Charge transfer with four strictly correlated electrons on 7 sites of a body-centred cubic lattice

A finite lattice model has four electrons, at most two per site. With coordinates in units of 1/√3, the sites are A (1,0,0), B (0,1,1), C (1,0,2), D (2,1,3), E (2,3,3), F (3,2,4), G (2,3,5). The Coulomb pair energy 36/r is rounded to w = 36, 31, 22, 19, 18, 14, 13, 11 at squared distances r² = 1, 4/3, 8/3, 11/3, 4, 19/3, 8, 35/3. A pair on one site has w = 110. For 0 ≤ x ≤ 1 the mean occupations are ρ = A x, B 0.2, C 1.6 − x, D 0.3, E x, F 0.3, G 1.6 − x. A plan is a mixture of configurations (lists of occupied sites) with these means, and V(x) is the least mean repulsion of any plan.

The pair energies are
    A   B   C   D   E   F   G
A 110  36  31  19  14  13  11
B     110  36  22  18  14  13
C         110  36  19  18  14
D             110  31  36  22
E                 110  36  31
F                     110  36
G                         110

Lower bounds. For a potential u on the sites, let c be the least of repulsion minus summed u over the 161 configurations. Averaging over a plan gives V(x) ≥ c + Σ u_i ρ_i(x), a line of slope u_A + u_E − u_C − u_G. Each u below is optimal at the stated x, and a configuration that attains c is in brackets.
1. At x = 0, u = (0, 10, 89, 31, 16, 19, 85) has c = 133 − 205 = −72 (ACDG) and Σuρ = 295.4 − 158x, so V ≥ 223.4 − 158x.
2. At x = 1, u = (3, 12, 12, 20, 17, 11, 0) has c = 140 − 52 = 88 (ABDE) and Σuρ = 30.9 + 8x, so V ≥ 118.9 + 8x.
3. Lines 1 and 2 cross at x ≈ 0.63, where u = (0, 8, 25, 33, 20, 23, 12) has c = 133 − 70 = 63 (ACDG) and Σuρ = 77.6 − 17x, so V ≥ 140.6 − 17x.
4. Lines 1 and 3 cross at x ≈ 0.59, where u = (0, 8, 87, 33, 20, 23, 85) has c = 133 − 205 = −72 (ACDG) and Σuρ = 293.6 − 152x, so V ≥ 221.6 − 152x.
5. Lines 2 and 3 cross at x ≈ 0.87, where u = (0, 9, 19, 27, 14, 16, 5) has c = 123 − 41 = 82 (ABDG) and Σuρ = 53.1 − 10x, so V ≥ 135.1 − 10x.
6. Lines 1 and 4 cross at x = 0.3, where u = (0, 8, 87, 29, 16, 19, 85) has c = 133 − 201 = −68 (ACDG) and Σuρ = 291.2 − 156x, so V ≥ 223.2 − 156x.
7. Lines 3 and 5 cross at x ≈ 0.79, where u = (0, 9, 25, 33, 20, 22, 11) has c = 133 − 69 = 64 (ACDG) and Σuρ = 75.9 − 16x, so V ≥ 139.9 − 16x.

Upper bounds. At both ends, and wherever the highest line changes, a plan attains it:
x = 0: 0.4 CCGG + 0.2 CCFG + 0.2 CDGG + 0.1 BCDG + 0.1 BCFG costs 0.4·276 + 0.2·210 + 0.2·218 + 0.1·143 + 0.1·131 = 223.4.
Lines 1 and 6, x = 0.2/2 = 0.1: 0.3 CCGG + 0.2 BCFG + 0.2 CDGG + 0.1 ACDG + 0.1 CCEG + 0.1 CCFG costs 0.3·276 + 0.2·131 + 0.2·218 + 0.1·133 + 0.1·207 + 0.1·210 = 207.6.
Lines 6 and 4, x = 1.6/4 = 0.4: 0.3 ACEG + 0.2 BCFG + 0.2 CDGG + 0.1 ACDG + 0.1 CCEG + 0.1 CCFG costs 0.3·120 + 0.2·131 + 0.2·218 + 0.1·133 + 0.1·207 + 0.1·210 = 160.8.
Lines 4 and 3, x = 81/135 = 0.6: 0.4 ACEG + 0.2 BCFG + 0.2 CDEG + 0.1 ACDG + 0.1 ACFG costs 0.4·120 + 0.2·131 + 0.2·153 + 0.1·133 + 0.1·123 = 130.4.
Lines 3 and 7, x = 0.7: 0.4 ACEG + 0.2 BCFG + 0.1 ACDG + 0.1 ACEF + 0.1 ADEG + 0.1 CDEG costs 0.4·120 + 0.2·131 + 0.1·133 + 0.1·131 + 0.1·128 + 0.1·153 = 128.7.
Lines 7 and 5, x = 4.8/6 = 0.8: 0.4 ACEG + 0.2 ACEF + 0.1 ACDG + 0.1 ADEG + 0.1 BCFG + 0.1 BDEG costs 0.4·120 + 0.2·131 + 0.1·133 + 0.1·128 + 0.1·131 + 0.1·137 = 127.1.
Lines 5 and 2, x = 16.2/18 = 0.9: 0.4 ACEG + 0.3 ACEF + 0.1 ABDG + 0.1 ADEG + 0.1 BDEG costs 0.4·120 + 0.3·131 + 0.1·123 + 0.1·128 + 0.1·137 = 126.1.
x = 1: 0.4 ACEG + 0.2 ACEF + 0.2 ADEG + 0.1 ABDE + 0.1 ABEF costs 0.4·120 + 0.2·131 + 0.2·128 + 0.1·140 + 0.1·131 = 126.9.
Mixing neighbouring plans attains it in between, so V is exact throughout. Its greatest sag below its end-to-end chord is 35.1, and relative to that the largest gap was 17% with 2 lines, 4.9% with 3, 1.6% with 4, 1.1% with 5 and 0.24% with 6.

At a kink two potentials are optimal, so their difference stops a combination of counts n from fluctuating:
x | slope | in every optimal plan
0.1 | −158 → −156 | n(BCD) = 2
0.4 | −156 → −152 | n(DEF) = 1
0.6 | −152 → −17 | 73n(G) + 62n(C) = 135
0.7 | −17 → −16 | n(B) − n(FG) = −1
0.8 | −16 → −10 | n(AB) = 1
0.9 | −10 → 8 | 5n(CD) + 4n(FG) = 9
For any bias b between −152 and −17, V(x) − bx is least at x = 0.6.